Lowest level of a hexomino with free, hard and attractive walls

· A B C D
E F · · ·

In the union of these 6 unit squares, a particle has the energy ∫|∇ψ|² + ∮αψ², so that ∂ψ/∂n + αψ = 0 on the boundary. Here α = −1 along the bottom of EF and the left of A; α = ∞ (hard, ψ = 0) along the left of E, the top of ABCD and the bottom of BCD; and α = 0 (free, or Neumann) on every other wall. Bound the lowest eigenvalue λ, in the continuum, and decide its sign. Where is the coarse lower bound's slack?

Bounds are rounded outwards (lower ones down, upper ones up). Gaps come from the printed numbers.

Along a straight run of squares, the energy per unit probability is at least the lowest level of an interval with the same length and end coefficients.

direction | runs | length | α at the ends | level ≥
along x | ABCD | 4 | −1, 0 | −1.002
along x | EF | 2 | 0, ∞ | 0.616
along y | AF | 2 | −1, ∞ | −0.917
along y | B, C, D | 1 | ∞, ∞ | 9.869
along y | E | 1 | −1, 0 | −1.440

No square's two runs are cheaper than A's, so slicing gives λ ≥ −1.919.

From above, try a piecewise bilinear ψ with these corner values:

 ·  0  0  0  0  0
 0  5  0  0  0  0
 0 10 15  ·  ·  ·

Summed over A to F, ∫|∇ψ|² = (100 + 0 + 0 + 0 + 400 + 700)/6 = 200 and ∫ψ² = (100 + 0 + 0 + 0 + 700 + 2350)/36 = 175/2. The integral of ψ² is 200 where α = −1. So λ ≤ 0.

Hersch's method gives each shared edge its own number p, and adds p∫ψ² over that edge to the energy on one side and −p∫ψ² on the other, which changes nothing in total. Each square then separates into intervals with these Robin coefficients at their ends (α at walls), and λ is at least the lowest square's level. The table gives each interval's two coefficients and its ground state, with rounded constants and coordinates measured within the square, and adds up the exact levels, each rounded down.

square | x ends: ground state | y ends: ground state | level ≥
A | (−1, 3.21): sinh(0.765(1−x) + 0.24) | (−0.96, ∞): sin(0.345(1−y)) | −0.585 + 0.119 = −0.466
B | (−3.21, 3.21): exp(−3.21x) | (∞, ∞): sin(πy) | −10.305 + 9.869 = −0.436
C | (−3.21, 3.2): cosh(3.21(1−x) + 3.2) | (∞, ∞): sin(πy) | −10.305 + 9.869 = −0.436
D | (−3.2, 0): cosh(3.21(1−x)) | (∞, ∞): sin(πy) | −10.307 + 9.869 = −0.438
E | (∞, −0.65): sin(0.990x) | (−1, 0): cosh(1.20(1−y)) | 0.979 − 1.440 = −0.461
F | (0.65, 0): cos(0.729(1−x)) | (−1, 0.96): cosh(1.01(1−y) + 1.9) | 0.530 − 1.013 = −0.483

Hence λ ≥ −0.483, set by F. Subdividing tightens this. Each row below uses the optimal p on its grid for the lower bound, and Rayleigh–Ritz with piecewise biquadratic functions for the upper one. The best trial state's kinetic energy is 2.02. Graded parts grow as 1:3:5:… from both ends.

parts per side | numbers p | functions | lower | upper | gap/kinetic energy | time
1 | 5 | 20 | −0.477 | −0.211 | 13% | 8 ms
2 equal | 34 | 90 | −0.410 | −0.256 | 7.6% | 10 ms
4 graded | 164 | 374 | −0.363 | −0.291 | 3.6% | 30 ms
8 graded | 712 | 1518 | −0.336 | −0.305 | 1.5% | 90 ms
16 graded | 2960 | 6110 | −0.324 | −0.310 | 0.69% | 0.4 s

The attraction pulls λ below zero, which row 1 above is the first to prove.

With undivided squares, the best p makes all 6 levels equal, and their Lagrange multipliers act as probabilities. On the best trial state the 6 inequalities have a total slack of −0.310 − (−0.477) ≈ 0.17. The shares, uncertified, are:

square | multiplier | trial probability | slack
F | 73.4% | 72.7% | 66.1%
E | 18.5% | 21.3% | 2.2%
A | 8.0% | 5.9% | 23.3%
B | 0.1% | 0.1% | 8.4%
the other two together | <0.1% | <0.1% | <0.1%